A quantum dot of 19 unit cubes in three layers

Layer 1:
· · · ·
A B C ·
D E F G
· · · ·

Layer 2:
· H · ·
I J K ·
L M N ·
O · P ·

Layer 3:
· Q · ·
· R · ·
· · S ·
· · · ·

Layers are stacked along z, with x to the right and y up the page. Bound the lowest eigenvalue λ of the continuum −∇² in the union of A to S, with ψ = 0 on its surface. How is the kinetic energy shared between the directions?

Bounds, including the ranges in percent, are rounded outwards (lower ones down, upper ones up). Gaps and those ranges come from the printed bounds.

Enlarging the dot lowers λ, so the enclosing 4×4×3 box gives λ ≥ π²(1/16 + 1/16 + 1/9) ≥ 2.330. The ball of the same volume 19, with a radius just under 1.6554, lies lower too (Faber–Krahn), so λ ≥ π²/1.6554² ≥ 3.601. Along a wall-to-wall chord of length ℓ, the kinetic energy is at least π²/ℓ² per unit probability. Summed over the axis-parallel chords through a point, 1/ℓ² is 1/9 + 1/9 + 1/9 = 1/3 in J and N; 1/16 + 1/9 + 1/4 = 61/144 in F; 1/9 + 1/9 + 1/4 = 17/36 in B, I, K, L and M; 1/16 + 1/4 + 1/4 = 9/16 in D and E; 1/9 + 1/4 + 1/4 = 11/18 in A and C; 1/9 + 1/4 + 1 = 49/36 in H and R; and no less in G, O, P, Q and S. So λ ≥ π²/3 ≥ 3.289.

A plane section, which costs at least its own lowest level (certified separately), can replace two of the chords. Each cube then pays for its section and for the chord normal to it.

normal | sections and their lower bounds | a cheapest cube | λ ≥
x | BEHJMQR 3.68; CFKNPS 4.31; ADILO 4.69; G 19.73 | E: 3.68 + π²/16 | 4.29
y | ABCIJKR 3.26; DEFGLMNS 3.40; HQ 12.33; O, P 19.73 | I: 3.26 + π²/9 | 4.35
z | HIJKLMNOP 3.13; ABCDEFG 3.49; QR 12.33; S 19.73 | J: 3.13 + π²/9 | 4.22

The inscribed 3×2×2 box ABCDEFIJKLMN gives λ ≤ 11π²/18 ≤ 6.032. A better trial state mixes the normalized ground states of two boxes, each extended by zero: u₁ on ABCDEFIJKLMN (3×2×2, level 6.032) and u₂ on HJQR (1×2×2, level 14.81). Where they overlap, (∫uᵢuⱼ, ∫∇uᵢ·∇uⱼ) is (0.0725, −0.278) for u₁u₂. These are rounded to the safe side, and ψ = 10u₁ + u₂ has ∫ψ² ≥ 102.45 and ∫|∇ψ|² ≤ 612.45, so λ ≤ 5.979.

Hersch's method gives each shared face its own number p, and adds p∫ψ² over that face to the energy on one side and −p∫ψ² on the other, which changes nothing in total. Each cube then separates into intervals with these Robin coefficients at their ends (∞ at walls), and λ is at least the lowest cube's level. The table gives each interval's two coefficients and its ground state, with rounded constants and coordinates measured within the cube, and adds up the exact levels, each rounded down.

cube | x ends: ground state | y | z | level ≥
A | (∞, −0.7): sin(0.921x) | (0, ∞): cos(πy/2) | (∞, −0.2): sin(1.43z) | 0.84 + 2.46 + 2.05 = 5.35
B | (0.7, 0.6): cos(1.08x − 0.57) | (0.1, ∞): sin(1.63(1−y)) | (∞, −0.4): sin(1.26z) | 1.16 + 2.66 + 1.59 = 5.41
C | (−0.6, ∞): sin(1.05(1−x)) | (−0.1, ∞): sin(1.50(1−y)) | (∞, −0.2): sin(1.43z) | 1.10 + 2.26 + 2.05 = 5.41
D | (∞, −0.7): sin(0.921x) | (∞, 0): sin(πy/2) | (∞, −0.2): sin(1.43z) | 0.84 + 2.46 + 2.05 = 5.35
E | (0.7, 0.5): cos(1.04x − 0.59) | (∞, −0.1): sin(1.50y) | (∞, −0.2): sin(1.43z) | 1.08 + 2.26 + 2.05 = 5.39
F | (−0.5, 3.7): sin(0.799(1−x) + 0.21) | (∞, 0.1): sin(1.63y) | (∞, −0.1): sin(1.50z) | 0.63 + 2.66 + 2.26 = 5.55
G | (−3.7, ∞): sinh(3.70(1−x)) | (∞, ∞): sin(πy) | (∞, ∞): sin(πz) | −13.66 + 9.86 + 9.86 = 6.06
H | (∞, ∞): sin(πx) | (−3, ∞): sinh(2.98(1−y)) | (∞, 1.6): sin(2.20z) | 9.86 − 8.91 + 4.83 = 5.78
I | (∞, −1.1): sinh(0.553x) | (0.2, ∞): sin(1.69(1−y)) | (0.2, ∞): sin(1.69(1−z)) | −0.31 + 2.85 + 2.85 = 5.39
J | (1.1, 0.9): cos(1.30x − 0.70) | (0.2, 3): sin(1.31(1−y) + 0.41) | (0.4, 3): sin(1.41(1−z) + 0.44) | 1.70 + 1.71 + 1.98 = 5.39
K | (−0.9, ∞): sin(0.542(1−x)) | (0, ∞): cos(πy/2) | (0.2, ∞): sin(1.69(1−z)) | 0.29 + 2.46 + 2.85 = 5.60
L | (∞, −0.5): sin(1.17x) | (3.7, −0.2): sin(1.10y + 0.29) | (0.2, ∞): sin(1.69(1−z)) | 1.35 + 1.21 + 2.85 = 5.41
M | (0.5, 0.1): cos(0.734x − 0.60) | (∞, −0.2): sin(1.43y) | (0.2, ∞): sin(1.69(1−z)) | 0.53 + 2.05 + 2.85 = 5.43
N | (−0.1, ∞): sin(1.50(1−x)) | (3.7, 0): cos(1.25(1−y)) | (0.1, 3.7): sin(1.31(1−z) + 0.34) | 2.26 + 1.55 + 1.70 = 5.51
O | (∞, ∞): sin(πx) | (∞, −3.7): sinh(3.70y) | (∞, ∞): sin(πz) | 9.86 − 13.66 + 9.86 = 6.06
P | (∞, ∞): sin(πx) | (∞, −3.7): sinh(3.70y) | (∞, ∞): sin(πz) | 9.86 − 13.66 + 9.86 = 6.06
Q | (∞, ∞): sin(πx) | (−1.7, ∞): sinh(1.55(1−y)) | (−1.6, ∞): sinh(1.43(1−z)) | 9.86 − 2.42 − 2.04 = 5.40
R | (∞, ∞): sin(πx) | (∞, 1.7): sin(2.22y) | (−3, ∞): sinh(2.98(1−z)) | 9.86 + 4.94 − 8.91 = 5.89
S | (∞, ∞): sin(πx) | (∞, ∞): sin(πy) | (−3.7, ∞): sinh(3.70(1−z)) | 9.86 + 9.86 − 13.66 = 6.06

Hence λ ≥ 5.35, set by A and D, which beats the planes' 4.35. Subdividing tightens this. Each row below uses the optimal p on its grid for the lower bound, and Rayleigh–Ritz with piecewise triquadratic functions for the upper one. Graded parts grow as 1:3:5 from both ends.

parts per side | numbers p | functions | lower | upper | gap/upper | time
1 | 28 | 61 | 5.45 | 5.84 | 6.7% | 9 ms
2 equal | 340 | 803 | 5.56 | 5.77 | 3.6% | 40 ms
4 equal | 3184 | 7975 | 5.647 | 5.747 | 1.7% | 0.6 s
4 graded | 3184 | 7975 | 5.675 | 5.740 | 1.1% | 0.7 s
6 graded | 11268 | 28811 | 5.703 | 5.736 | 0.58% | 7.1 s

Let T be the ground state's kinetic energy along one axis. Multiplying that term by t is the same as dividing lengths along the axis by √t, and the new level is at most 5.736 + (t − 1)T.

axis | t | lower | upper | hence
x | 0.64 | 5.222 | 5.295 | T ≤ 1.43
x | 1.44 | 6.189 | 6.249 | T ≥ 1.02
y | 0.64 | 4.866 | 4.917 | T ≤ 2.42
y | 1.44 | 6.632 | 6.718 | T ≥ 2.03
z | 0.64 | 4.850 | 4.903 | T ≤ 2.47
z | 1.44 | 6.655 | 6.737 | T ≥ 2.08

With 5.703 ≤ λ ≤ 5.736, T is 17% to 26% of λ along x (the best trial state has 20.7%), 35% to 43% of λ along y (the best trial state has 39.3%) and 36% to 44% of λ along z (the best trial state has 40.0%).